The one-dimensional soft-Coulomb model of H₅⁺

Four electrons on a continuous line repel by w(r) = 1/√(r² + 0.5625), in atomic units. Fixed nuclei of charges 1, 1, 1, 1 and 1 at x = −4.5, −2, 0.5, 2 and 4.5 attract each with v(x) = −1/√((x + 4.5)² + 0.5625) − 1/√((x + 2)² + 0.5625) − 1/√((x − 0.5)² + 0.5625) − 1/√((x − 2)² + 0.5625) − 1/√((x − 4.5)² + 0.5625). E is the lowest triplet. Nuclear repulsion is not included.

Bounds, including those on v, orbital energies and Onsager's cost, are rounded outwards (lower ones down, upper ones up). Gaps and the percentage recovered come from the printed numbers.

Cutting the line at ±12 with Neumann conditions can only lower E, and v ≥ −0.452 outside. With one, two, three or four electrons out there, their repulsion dropped and the rest bounded as below, the energy is at least −5.740 − 0.452 = −6.192, −4.322 − 2 × 0.452 = −5.226, −2.473 − 3 × 0.452 = −3.829 or −4 × 0.452 = −1.808. So a lower bound for |x| < 12 holds on the whole line, up to −6.192.

At the nuclei, v(−4.5) = −4/3 − 1/√6.8125 − 1/√25.5625 − 1/√42.8125 − 1/√81.5625 = −2.178, v(−2) = −1/√6.8125 − 4/3 − 1/√6.8125 − 1/√16.5625 − 1/√42.8125 = −2.498, v(0.5) = −1/√25.5625 − 1/√6.8125 − 4/3 − 1/√2.8125 − 1/√16.5625 = −2.756, v(2) = −1/√42.8125 − 1/√16.5625 − 1/√2.8125 − 4/3 − 1/√6.8125 = −2.711 and v(4.5) = −1/√81.5625 − 1/√42.8125 − 1/√16.5625 − 1/√6.8125 − 4/3 = −2.226. Inside the cuts, orbitals 1 to 5 have energies of at least −2.473, −2.126, −1.905, −1.692, −1.478. Dropping w gives E ≥ −2 × 2.473 − 2.126 − 1.905 = −8.977.

Onsager: w is positive definite, so the four electrons with countercharges 0.6, 0.7, 0.8, 0.7 and 0.7 at −4.5, −2, 0.5, 2 and 4.5 have energy ≥ 0, self-terms included. In place of their repulsion, v becomes −0.4/√((x + 4.5)² + 0.5625) − 0.3/√((x + 2)² + 0.5625) − 0.2/√((x − 0.5)² + 0.5625) − 0.3/√((x − 2)² + 0.5625) − 0.3/√((x − 4.5)² + 0.5625), at a cost of ½(4 + 0.6² + 0.7² + 0.8² + 0.7² + 0.7²)w(0) + 0.56w(1.5) + 1.47w(2.5) + 1.05w(4) + 0.48w(5) + 0.91w(6.5) + 0.42w(9) ≤ 5.749. The new levels inside the cuts give E ≥ −2 × 0.654 − 0.567 − 0.423 − 5.749 = −8.047, recovering 40% of w's effect (about 2.30).

A preliminary trial state gives E ≤ −6.66. Bazley's inequality w ≥ P[P(w + c)⁻¹P]⁻¹P − c holds for any projection P and shift c > 0. If P keeps the orbital products with energy under the cutoff −6.66 + 6c, all others stay at or above −6.66, and a finite matrix gives the bound. Projected singly, the pairs in the orbitals (1,1,2,3), even or odd under exchange, would trade means for harmonic means:
pair | number | ⟨w⟩ | 1/⟨1/(w + 0.02)⟩ − 0.02
(1,1) even | 1 | 0.811 | 0.653
(1,2) odd | 1.5 | 0.470 − 0.106 ≈ 0.364 | 0.308
(1,2) even | 0.5 | 0.470 + 0.106 ≈ 0.576 | 0.409
(1,3) odd | 1.5 | 0.456 − 0.084 ≈ 0.372 | 0.307
(1,3) even | 0.5 | 0.456 + 0.084 ≈ 0.540 | 0.345
(2,3) odd | 1 | 0.430 − 0.145 ≈ 0.285 | 0.215
First order is about −8.977 + 0.811 + 1.5 × 0.364 + 0.5 × 0.576 + 1.5 × 0.372 + 0.5 × 0.540 + 0.285 ≈ −6.219. The cutoff −6.54 keeps 206 triplets and gives −6.698. The best trial state's main configurations in the first eight orbitals have these uncertified weights.
orbitals | energy | in that matrix's lowest state | in the best trial state
(1,1,2,3) | −2 × 2.473 − 2.126 − 1.905 = −8.977 | 0.4126 | 0.3928
(1,1,3,4) | −2 × 2.473 − 1.905 − 1.692 = −8.543 | 0.2166 | 0.2116
(1,1,2,5) | −2 × 2.473 − 2.126 − 1.478 = −8.550 | 0.1361 | 0.1343
(1,2,3,4) | −2.473 − 2.126 − 1.905 − 1.692 = −8.196 | 0.0670 | 0.0735
(1,1,4,5) | −2 × 2.473 − 1.692 − 1.478 = −8.116 | 0.0546 | 0.0561
(1,2,4,5) | −2.473 − 2.126 − 1.692 − 1.478 = −7.769 | 0.0131 | 0.0155
(1,2,3,3) | −2.473 − 2.126 − 2 × 1.905 = −8.409 | 0.0131 | 0.0149
all others | – | 0.0869 | 0.1013

Rayleigh–Ritz with walls at ±12 gives upper bounds, and gaps are relative to w's effect, 2.30.
c | cutoff | Neumann states | lower | upper | gap | time
0.02 | −6.54 | 206 | −6.698 | −6.675 | 1.0% | 80 ms
0.15 | −5.76 | 529 | −6.6888 | −6.6797 | 0.40% | 0.23 s
0.3 | −4.86 | 1330 | −6.6853 | −6.6809 | 0.19% | 0.97 s
With fewer states, Neumann cuts at ±6 give −6.799 inside but only −7.015 outside, and walls there give −6.563. Neumann cuts at ±8 give −6.691 inside and −6.496 outside, and walls there give −6.677. Altogether −6.6853 ≤ E ≤ −6.6809.

Moving the five nuclei gives:
spacings | nuclear repulsion | that plus E
1.5, 1.5, 0.5, 1.5 | 4.9145 | [−3.625, −3.613]
2, 2, 1, 2 | 3.6346 | [−3.852, −3.840]
2.5, 2.5, 1.5, 2.5 | 2.85129 | [−3.8341, −3.8296]
3, 3, 2, 3 | 2.3389 | [−3.7489, −3.7420]
4, 4, 3, 4 | 1.7171 | [−3.5812, −3.5780]
So along this path the total has a local minimum between (1.5, 1.5, 0.5, 1.5) and (2.5, 2.5, 1.5, 2.5).